Testing second-order perturbation theory for a quartic single well

(a) A particle on the line has H = −d²/dx² + V with V = x⁴/5 + x³/10 + x² + 2x (ħ²/2m = 1). E₀ is its lowest energy. Let C be the energy through second order in P = x⁴/5 + x³/10 + 2x. First order is too high and the second-order term is negative, which suggests E₀ ≥ C. Prove or refute this.
(b) As in (a), with V = x⁴/5 + 2x³/3 + x² + 2x and P = x⁴/5 + 2x³/3 + 2x.
(c) As in (a), with V = x⁴/5 + x³ + x² + 2x and P = x⁴/5 + x³ + 2x.

Bounds are rounded outwards (lower ones down, upper ones up), and in the proof C is rounded towards E₀. Gaps and percentages come from the rounded numbers as printed.

(a) Without P the state is φ = e^(−x²/2), at energy 1. Averaging over the normalized φ², x is Gaussian with mean 0 and variance 1/2, so ⟨x⟩ = 0, ⟨x²⟩ = 1/2, ⟨x³⟩ = 0, ⟨x⁴⟩ = 3/4, ⟨x⁵⟩ = 0, ⟨x⁶⟩ = 15/8, ⟨x⁷⟩ = 0 and ⟨x⁸⟩ = 105/16. Then the first order is ⟨x⁴/5 + x³/10 + 2x⟩ = 3/20. The correction gφ solves −g″ + 2xg′ = −x⁴/5 − x³/10 − 2x + 3/20, and matching powers gives g = −x⁴/40 − x³/60 − 3x²/40 − 21x/20. The second order is
  ⟨g(P − 3/20)⟩ = ⟨−x⁸/200 − 7x⁷/1200 − x⁶/60 − 107x⁵/400 − 323x⁴/2400 − 59x³/400 − 1671x²/800 + 63x/400⟩ = −21/640 − 1/32 − 323/3200 − 1671/1600 = −387/320
so C = 1 + 3/20 − 387/320 = −19/320 < −0.0593.

For real W(x), integrating ‖ψ′ + Wψ‖² by parts gives H = A†A + U, with A = d/dx + W and U = V + W′ − W². As A†A ≥ 0, E₀ ≥ inf U, and a number lies under U if the difference can be written with no negative term. With W = bx + a, U = x⁴/5 + x³/10 + (1 − b²)x² + (2 − 2ab)x + b − a², and inf U is largest near a = 0.904 and b = 1.15. For W = 7x/6 + 5/6,
  W′ = 7/6 and W² = 49x²/36 + 35x/18 + 25/36
  U = x⁴/5 + x³/10 − 13x²/36 + x/18 + 17/36
  U − 1/8 = x⁴/5 + x³/10 − 13x²/36 + x/18 + 25/72 = (1/5)(x² + x/4 − 9/8)² + (11/144)(x + 11/10)² + 1/600 ≥ 0
so E₀ ≥ 1/8 = 0.125. That exceeds C, so the claim is true here.

Upper bound. The mean energy of any trial state is at least E₀. Take ψ = φ = e^(−2(x + 2/3)²/3), so that ψ′/φ = −4x/3 − 8/9. Averaging over the normalized φ², x is Gaussian with mean −2/3 and variance 3/8, so ⟨x⟩ = −2/3, ⟨x²⟩ = 59/72, ⟨x³⟩ = −113/108 and ⟨x⁴⟩ = 8395/5184. Then
  kinetic = ⟨16x²/9 + 64x/27 + 64/81⟩ = 118/81 − 128/81 + 64/81 = 2/3
  potential = ⟨x⁴/5 + x³/10 + x² + 2x⟩ = 1679/5184 − 113/1080 + 59/72 − 4/3 = −7637/25920
and E₀ ≤ 2/3 − 7637/25920 = 9643/25920 < 0.3721.

So 0.1250 ≤ E₀ ≤ 0.3721, a gap of 19% of the zero-point energy (1.30). Numerically (uncertified) E₀ ≈ 0.36321. On the same scale the lower bound misses it by 18%, and the upper by 0.68%. C ≈ −0.05938 lies below the numerical E₀ by 33% of that scale.

(b) Without P the state is φ = e^(−x²/2), at energy 1. Averaging over the normalized φ², x is Gaussian with mean 0 and variance 1/2, so ⟨x⟩ = 0, ⟨x²⟩ = 1/2, ⟨x³⟩ = 0, ⟨x⁴⟩ = 3/4, ⟨x⁵⟩ = 0, ⟨x⁶⟩ = 15/8, ⟨x⁷⟩ = 0 and ⟨x⁸⟩ = 105/16. Then the first order is ⟨x⁴/5 + 2x³/3 + 2x⟩ = 3/20. The correction gφ solves −g″ + 2xg′ = −x⁴/5 − 2x³/3 − 2x + 3/20, and matching powers gives g = −x⁴/40 − x³/9 − 3x²/40 − 4x/3. The second order is
  ⟨g(P − 3/20)⟩ = ⟨−x⁸/200 − 7x⁷/180 − 481x⁶/5400 − 11x⁵/30 − 7973x⁴/7200 − 2x³/15 − 6373x²/2400 + x/5⟩ = −21/640 − 481/2880 − 7973/9600 − 6373/4800 = −8489/3600
so C = 1 + 3/20 − 8489/3600 = −4349/3600 < −1.208.

With W = bx² + a, U = (1/5 − b²)x⁴ + 2x³/3 + (1 − 2ab)x² + (2b + 2)x − a², and inf U is largest near a = 0.804 and b = −0.309. For W = 4/5 − 3x²/10,
  W′ = −3x/5 and W² = 9x⁴/100 − 12x²/25 + 16/25
  U = 11x⁴/100 + 2x³/3 + 37x²/25 + 7x/5 − 16/25
  U + 67/60 = (x + 1)²[(11/100)(x + 67/33)² + 23/990] ≥ 0
so E₀ ≥ −67/60 > −1.117. That exceeds C, so the claim is true here.

Upper bound. Take ψ = φ = e^(−(x + 3/2)²/2), so that ψ′/φ = −x − 3/2. Averaging over the normalized φ², x is Gaussian with mean −3/2 and variance 1/2, so ⟨x⟩ = −3/2, ⟨x²⟩ = 11/4, ⟨x³⟩ = −45/8 and ⟨x⁴⟩ = 201/16. Then
  kinetic = ⟨x² + 3x + 9/4⟩ = 11/4 − 9/2 + 9/4 = 1/2
  potential = ⟨x⁴/5 + 2x³/3 + x² + 2x⟩ = 201/80 − 15/4 + 11/4 − 3 = −119/80
and E₀ ≤ 1/2 − 119/80 = −79/80 < −0.987.

A more flexible state does better. Take ψ = (1 + x/4)φ with φ = e^(−(x + 2)²/2), so that ψ′/φ = −x²/4 − 3x/2 − 7/4. Averaging over the normalized φ², x is Gaussian with mean −2 and variance 1/2, so ⟨x⟩ = −2, ⟨x²⟩ = 9/2, ⟨x³⟩ = −11, ⟨x⁴⟩ = 115/4, ⟨x⁵⟩ = −159/2 and ⟨x⁶⟩ = 1847/8. Then
  norm = ⟨x²/16 + x/2 + 1⟩ = 9/32 − 1 + 1 = 9/32
  kinetic = ⟨x⁴/16 + 3x³/4 + 25x²/8 + 21x/4 + 49/16⟩ = 115/64 − 33/4 + 225/16 − 21/2 + 49/16 = 11/64
  potential = ⟨x⁶/80 + 17x⁵/120 + 143x⁴/240 + 31x³/24 + 2x² + 2x⟩ = 1847/640 − 901/80 + 3289/192 − 341/24 + 9 − 4 = −291/640
and E₀ ≤ (11/64 − 291/640)/(9/32) = −181/180 < −1.005.

So −1.117 ≤ E₀ ≤ −1.005, a gap of 9.8% of the zero-point energy (1.14). Numerically (uncertified) E₀ ≈ −1.0196. On the same scale the lower bound misses it by 8.5%, and the upper bounds −0.987 and −1.005 by 2.9% and 1.3%. C ≈ −1.2081 lies below the numerical E₀ by 17% of that scale.

(c) Without P the state is φ = e^(−x²/2), at energy 1. Averaging over the normalized φ², x is Gaussian with mean 0 and variance 1/2, so ⟨x⟩ = 0, ⟨x²⟩ = 1/2, ⟨x³⟩ = 0, ⟨x⁴⟩ = 3/4, ⟨x⁵⟩ = 0, ⟨x⁶⟩ = 15/8, ⟨x⁷⟩ = 0 and ⟨x⁸⟩ = 105/16. Then the first order is ⟨x⁴/5 + x³ + 2x⟩ = 3/20. The correction gφ solves −g″ + 2xg′ = −x⁴/5 − x³ − 2x + 3/20, and matching powers gives g = −x⁴/40 − x³/6 − 3x²/40 − 3x/2. The second order is
  ⟨g(P − 3/20)⟩ = ⟨−x⁸/200 − 7x⁷/120 − 109x⁶/600 − 17x⁵/40 − 4391x⁴/2400 − x³/8 − 2391x²/800 + 9x/40⟩ = −21/640 − 109/320 − 4391/3200 − 2391/1600 = −81/25
so C = 1 + 3/20 − 81/25 = −209/100 = −2.09.

Take ψ = φ = e^(−(x + 3)²), so that ψ′/φ = −2x − 6. Averaging over the normalized φ², x is Gaussian with mean −3 and variance 1/4, so ⟨x⟩ = −3, ⟨x²⟩ = 37/4, ⟨x³⟩ = −117/4 and ⟨x⁴⟩ = 1515/16. Then
  kinetic = ⟨4x² + 24x + 36⟩ = 37 − 72 + 36 = 1
  potential = ⟨x⁴/5 + x³ + x² + 2x⟩ = 303/16 − 117/4 + 37/4 − 6 = −113/16
and E₀ ≤ 1 − 113/16 = −97/16 < −6.06. That is less than C, so the claim is false.

A valid lower bound. With W = bx² + a, U = (1/5 − b²)x⁴ + x³ + (1 − 2ab)x² + (2b + 2)x − a², and inf U is largest near a = 2.46 and b = −0.257. For W = 29/12 − x²/4,
  W′ = −x/2 and W² = x⁴/16 − 29x²/24 + 841/144
  U = 11x⁴/80 + x³ + 53x²/24 + 3x/2 − 841/144
  U + 32/5 = 11x⁴/80 + x³ + 53x²/24 + 3x/2 + 403/720 = (11/80)(x² + 40x/11 + 4/3)² + (31/1320)(x + 110/31)² + 437/22320 ≥ 0
so E₀ ≥ −32/5 = −6.4.

So −6.40 ≤ E₀ ≤ −6.06, a gap of 18% of the zero-point energy (1.85). Numerically (uncertified) E₀ ≈ −6.105. On the same scale the lower bound misses it by 16%, and the upper by 2.4%. C = −2.09 lies above the numerical E₀ by 217% of that scale.